An organic radical with 21 nuclei, in a field

An electron spin 1/2 has H = 600 Sᶻ + Σ A S·I (model values, MHz) with 1 × ¹⁴N (I = 1, A = 24), 3 × ²H (I = 1, A = 20), 4 × ²H (I = 1, A = 3), 9 × ¹H (I = 1/2, A = −2) and 4 × ²H (I = 1, A = −12). Bound the lowest energy E at M = Sᶻ + Σ Iᶻ = −12, 0 and 12.

Bounds are rounded outwards (lower ones down, upper ones up), and the pieces' minima and the coefficients in Hψ/ψ are rounded down. Gains and percentages come from the printed bounds.

A star of bonds has no sign problem, so by Perron–Frobenius each group's total spin K is maximal in the lowest state, K = (1, 3, 4, 9/2, 4). Give each a piece A S·K + βSᶻ − μm, with m = Sᶻ + Kᶻ. These sum to H − μM if Σβ = 600 + 4μ, and then E ≥ μM + the sum of their minima. Their lower Breit–Rabi levels are −A/4 − μm − ½√(A²(K+½)² + 2Aβm + β²), or AK/2 ± β/2 − μm in the stretched states m = ±(K+½). With μ = 0, β = (239, 309, 52, 0, 0) gives E ≥ −132.643 − 186.164 − 32.287 − 4.500 − 24.000 = −379.594 at every M.

Barta's bound is E ≥ min Hψ/ψ for any ψ > 0, with the off-diagonal elements made negative. View a group as 2K qubits with n up, and take ψ = Π zⁿ. To the diagonal energy, flip-flops add −Σ|A|z(2K − n)/2 with the electron up, and −Σ|A|n/(2z) with it down.

M = −12. The basis state Sᶻ = −1/2, Kᶻ = (1, 0, −4, −9/2, −4) gives E ≤ −(600 + 24×1 − 3×4 + 2×9/2 + 12×4)/2 = −334.5. With μ = −10 the minima are:
  A = 24, β = 189.86, at m = 1/2: −6 + 5 − ½√(36² + 4556.64 + 189.86²) ≥ −103.347
  A = 20, β = 424.2, at m = −1/2: −5 − 5 − ½√(70² − 8484 + 424.2²) ≥ −219.978
  A = 3, β = 4.12, at m = −9/2 (stretched): 6 − 2.06 − 45 ≥ −41.060
  A = −2, β = −18.18, at m = −5 (stretched): −4.5 + 9.09 − 50 ≥ −45.410
  A = −12, β = −40, at m = −9/2 (stretched): −24 + 20 − 45 ≥ −49.000
So E ≥ −103.347 − 219.978 − 41.060 − 45.410 − 49.000 + 120 = −338.795. With z = (8.86, 6.25, 0.149, 0.0794, 0.341), Hψ/ψ is at least:
  electron up, Σn = 4: −326.011 + 118.32n₁ + 72.5n₂ + 1.723n₃ − 0.921n₄ − 3.954n₅, least at (0, 0, 0, 0, 4): −341.827
  electron down, Σn = 5: −280.5 − 13.355n₁ − 11.6n₂ − 11.568n₃ − 11.595n₄ − 11.596n₅, least at (2, 3, 0, 0, 0): −342.01
So E ≥ −342.01 by Barta. Diagonalizing 176 states certifies [−337.2005, −337.2004], with ⟨Kᶻ⟩ ≈ (0.84, 0.14, −4.00, −4.50, −3.99).

M = 0. The basis state Sᶻ = −1/2, Kᶻ = (1, 3, 4, −7/2, −4) gives E ≤ −(600 + 24×1 + 20×3 + 3×4 + 2×7/2 + 12×4)/2 = −375.5. With μ = 0.8 the minima are:
  A = 24, β = 223, at m = 1/2: −6 − 0.4 − ½√(36² + 5352 + 223²) ≥ −125.120
  A = 20, β = 290, at m = 5/2: −5 − 2 − ½√(70² + 29000 + 290²) ≥ −178.756
  A = 3, β = 48, at m = 7/2: −0.75 − 2.8 − ½√(13.5² + 1008 + 48²) ≥ −33.107
  A = −2, β = 34, at m = −4: 0.5 + 3.2 − ½√(10² + 544 + 34²) ≥ −17.514
  A = −12, β = 8.2, at m = −9/2 (stretched): −24 − 4.1 + 3.6 ≥ −24.500
So E ≥ −125.120 − 178.756 − 33.107 − 17.514 − 24.500 = −378.997. With z = (6.3, 6.3, 6.3, 6.3, 1.2), Hψ/ψ is at least:
  electron up, Σn = 16: −438.6 + 87.6n₁ + 73n₂ + 10.95n₃ + 5.3n₄ + 1.2n₅, least at (0, 0, 0, 8, 8): −386.6
  electron down, Σn = 17: −280.5 − 13.905n₁ − 11.588n₂ − 1.739n₃ + 0.841n₄ + n₅, least at (2, 6, 8, 1, 0): −390.909
So E ≥ −390.909 by Barta. Diagonalizing 2534 states certifies [−376.76935, −376.76934], with ⟨Kᶻ⟩ ≈ (1.00, 3.00, 4.00, −3.50, −4.00).

M = 12. The basis state Sᶻ = −1/2, Kᶻ = (1, 3, 4, 9/2, 0) gives E ≤ −(600 + 24×1 + 20×3 + 3×4 − 2×9/2)/2 = −343.5. With μ = 5.86 the minima are:
  A = 24, β = 142.44, at m = 1/2: −6 − 2.93 − ½√(36² + 3418.56 + 142.44²) ≥ −87.993
  A = 20, β = 174, at m = 5/2: −5 − 14.65 − ½√(70² + 17400 + 174²) ≥ −134.298
  A = 3, β = 28, at m = 7/2: −0.75 − 20.51 − ½√(13.5² + 588 + 28²) ≥ −40.972
  A = −2, β = 35, at m = 4: 0.5 − 23.44 − ½√(10² − 560 + 35²) ≥ −36.770
  A = −12, β = 244, at m = 1/2: 3 − 2.93 − ½√(54² − 2928 + 244²) ≥ −121.918
So E ≥ −87.993 − 134.298 − 40.972 − 36.770 − 121.918 + 70.32 = −351.631. With z = (10.19, 12.43, 88.52, 135.3, 23.38), Hψ/ψ is at least:
  electron up, Σn = 28: −4112.04 + 134.28n₁ + 134.3n₂ + 134.28n₃ + 134.3n₄ + 134.28n₅, least at (2, 6, 8, 4, 8): −352
  electron down, Σn = 29: −280.5 − 13.178n₁ − 10.805n₂ − 1.517n₃ + 0.992n₄ + 5.743n₅, least at (2, 6, 8, 9, 4): −351.922
So E ≥ −352 by Barta. Diagonalizing 176 states certifies [−345.97935, −345.97934], with ⟨Kᶻ⟩ ≈ (1.00, 2.99, 4.00, 4.50, 0.01).

Each bound's distance from the upper end of E's enclosure, relative to that end's gain below the basis state. The last two bounds optimize a log ψ that is quadratic in the n's:
M | gain | pieces | Barta | quadratic, lower | quadratic, upper
−12 | 2.7004 | 59% | 178% | −337.296 (3.5%) | −337.1990 (0.052%)
0 | 1.26934 | 175% | 1114% | −377.06 (23%) | −376.76923 (<0.01%)
12 | 2.47934 | 228% | 243% | −346.61 (25%) | −345.97893 (0.017%)